Weighted clusters for the spin-1 bilinear-biquadratic model on the diamond-decorated honeycomb lattice, J = (−1, −1), b = 4

Spins 1 sit on the infinite honeycomb lattice with every bond replaced by a bonded pair of sites, each joined to both its ends. Its 2D cell has eight sites (A1, A2, B1 to B6), and B3(−1,0) is B3 shifted by (−1,0) cells. Each cell's 15 bonds form two symmetry classes:
class 1, J₁ = −1: A1–B1, A1–B2, A1–B3(−1,0), A1–B4(−1,0), A1–B5, A1–B6, A2–B1, A2–B2, A2–B3, A2–B4, A2–B5(0,1), A2–B6(0,1) (making a connected net)
class 2, J₂ = −1: B1–B2, B3–B4, B5–B6 (making dimers)
H = Σ J [Sᵢ·Sⱼ + b (Sᵢ·Sⱼ)²] counts each bond once, with b = 4 and ħ = 1. Bound the ground-state energy per site, e.

Bounds are rounded outwards (lower ones down, upper ones up), and a tiny safety margin can shift even round values. Gaps and percentages come from the printed numbers.

Let c₁, c₂ be the means of ⟨S·S⟩ over each class and q₁, q₂ those of ⟨(S·S)²⟩ over each class. Then e = −1.5 c₁ − 0.375 c₂ − 6q₁ − 1.5 q₂. One bond has S·S = −2, −1, 1 at total spin 0, 1, 2, with levels −14, −3, −5. Term by term, e ≥ −(15/8) × 14 = −26.2500.

Any state bounds e from above. These repeat a unit along the given cell vectors, perhaps with commuting or disjoint gates on top, so that interval arithmetic can evaluate them on the infinite lattice.
optimized unit | repeated by | e ≤
eight unentangled spins | (1,0) (0,1) | −15 + 10⁻⁶
two 8-site clusters | (1,0) (1,−2) | −16.2519
two 8-site clusters joined by four 3-site gates | (1,0) (1,−2) | −16.5707

For Anderson's cluster bound, spread one cell's total couplings, −12 for c₁, −3 for c₂, −48 for q₁ and −12 for q₂, over the matching terms in a cluster, to make an operator W. Averaged over its symmetry copies, ⟨W⟩ = 8e in the ground state, so e ≥ λ/8 for its lowest eigenvalue λ. The weights can be tuned, and other terms added with weights that cancel over equivalent places, since neither changes that average. These are six of 18 clusters tried with tuned weights, each the best trade-off of bound and simplicity in its size range, except V, picked as a weaker contrast:
I, a triangle: A2, B1, B2
II, A1 with four of its six neighbours: A1, B5, B3(−1,0), B6, B4(−1,0)
III, A1 with its six neighbours: A1, B1, B2, B5, B6, B3(−1,0), B4(−1,0)
IV, a triangle with its five neighbours: A2, B1, B2, A1, B3, B4, B5(0,1), B6(0,1)
V, a class-1 bond with four of its six neighbours and two further sites: A1, B1, B2, A2, B5, B3(−1,0), B4, B6(0,1)
VI, A1 with its six neighbours and three further sites: A1, B1, B2, B5, B6, B3(−1,0), B4(−1,0), A2, A2(−1,0), A2(0,−1)

The table has certified lower bounds on e, with the number of free weights in brackets. The gap is from a row's best bound to the best trial state's energy, relative to 6.5707, that state's depth below the infinite-temperature energy −10.
cluster | sites | bonds by class | equal weights | tuned weights | added pair terms | added four-site terms | gap | seconds
I | 3 | 2+1 | −19.0647 | none free | none free | not run | 38% | <0.1
II | 5 | 4+2 | −17.7478 | none free | none free | none free | 18% | 0.1
III | 7 | 6+3 | −17.1587 | none free | none free | none free | 8.9% | <0.1
IV | 8 | 8+3 | −17.6543 | −17.1587 (6) | −17.1587 (10) | −17.1587 (29) | 8.9% | 1
V | 8 | 8+1 | −18.0569 | −17.5325 (4) | −17.3280 (6) | −17.3279 (8) | 12% | 0.9
VI | 10 | 12+3 | −17.5217 | −16.9973 (2) | none free | not run | 6.5% | 6
On VI, tuned weights close 55% of the gap from −17.5217 and added pair terms none. The 7 sites of III beat the 8 of V by 0.1692.

Number the sites of VI from 1 to 10. Each row's terms share its weight evenly.
for | terms | equal weight | mean in a ground state of that W | tuned weight
c₁ | 1–2, 1–3, 1–4, 1–5, 1–6, 1–7 | −6 | −0.350 | −11
c₁ | 2–8, 3–8, 4–10, 5–10, 6–9, 7–9 | −6 | −0.756 | −1
c₂ | 2–3, 4–5, 6–7 | −3 | −0.400 | −3
q₁ | 1–2, 1–3, 1–4, 1–5, 1–6, 1–7 | −24 | 2.228 | −41.3
q₁ | 2–8, 3–8, 4–10, 5–10, 6–9, 7–9 | −24 | 2.739 | −6.7
q₂ | 2–3, 4–5, 6–7 | −12 | 2.400 | −12
Equal weights let q₁ be 2.228 on 1–2 but 2.739 on the equivalent 2–8. Tuning gives these two terms the weights −6.9 and −1.1, and both means become 2.261 in a mixture of the tuned W's lowest states. For total Sᶻ = 0, 1, 2, 3, 4, W's lowest levels are −135.9777, −135.3274, −135.3274, −132.4130, −132.4130, and no other sector goes below the least of them. With these rounded weights, interval Cholesky factorization proves W ≥ −135.9777, so e ≥ −16.9973.

So −16.9973 ≤ e ≤ −16.5707, which is 1.5707 to 1.9973 below the unentangled state's −15. Diagonalizing 8 sites with periods (1,0) (0,1) gives an uncertified −17.1586, which the lower bound rules out for the infinite lattice.
uncertified mean | optimum of cluster VI | best trial state | difference × coefficient in e
c₁ | −0.3406 | −0.3210 | −0.0294
c₂ | −0.8364 | −0.7910 | −0.0170
q₁ | 2.2612 | 2.1937 | 0.4050
q₂ | 2.8364 | 2.7910 | 0.0681
The last column adds up to 0.4267, which differs from cluster VI's gap of 0.4266 owing to rounding.

Reusing cluster III, without added terms, at other values of b gives these bounds, beside its uncertified means:
b | e ≥ | c₁ | c₂ | q₁ | q₂
1 | −3.7501 | 0.25 | 0.25 | 1.75 | 1.75
2 | −8.1694 | −0.32 | −0.79 | 2.29 | 2.79
3 | −12.6583 | −0.33 | −0.89 | 2.27 | 2.89
5 | −21.6630 | −0.34 | −0.95 | 2.27 | 2.95
6 | −26.1691 | −0.34 | −0.96 | 2.26 | 2.96
8 | −35.1838 | −0.34 | −0.98 | 2.26 | 2.98
Used as a trial state at another b, the original ground state has energy e + (−1.5 q₁ − 0.375 q₂)(b − 4), which can't be below that row's bound. Since e ≤ −16.5707, b = 8 gives 1.5 q₁ + 0.375 q₂ ≤ (−35.1838 + 16.5707)/(−4) ≤ 4.654 and b = 1 gives 1.5 q₁ + 0.375 q₂ ≥ (−3.7501 + 16.5707)/3 ≥ 4.273.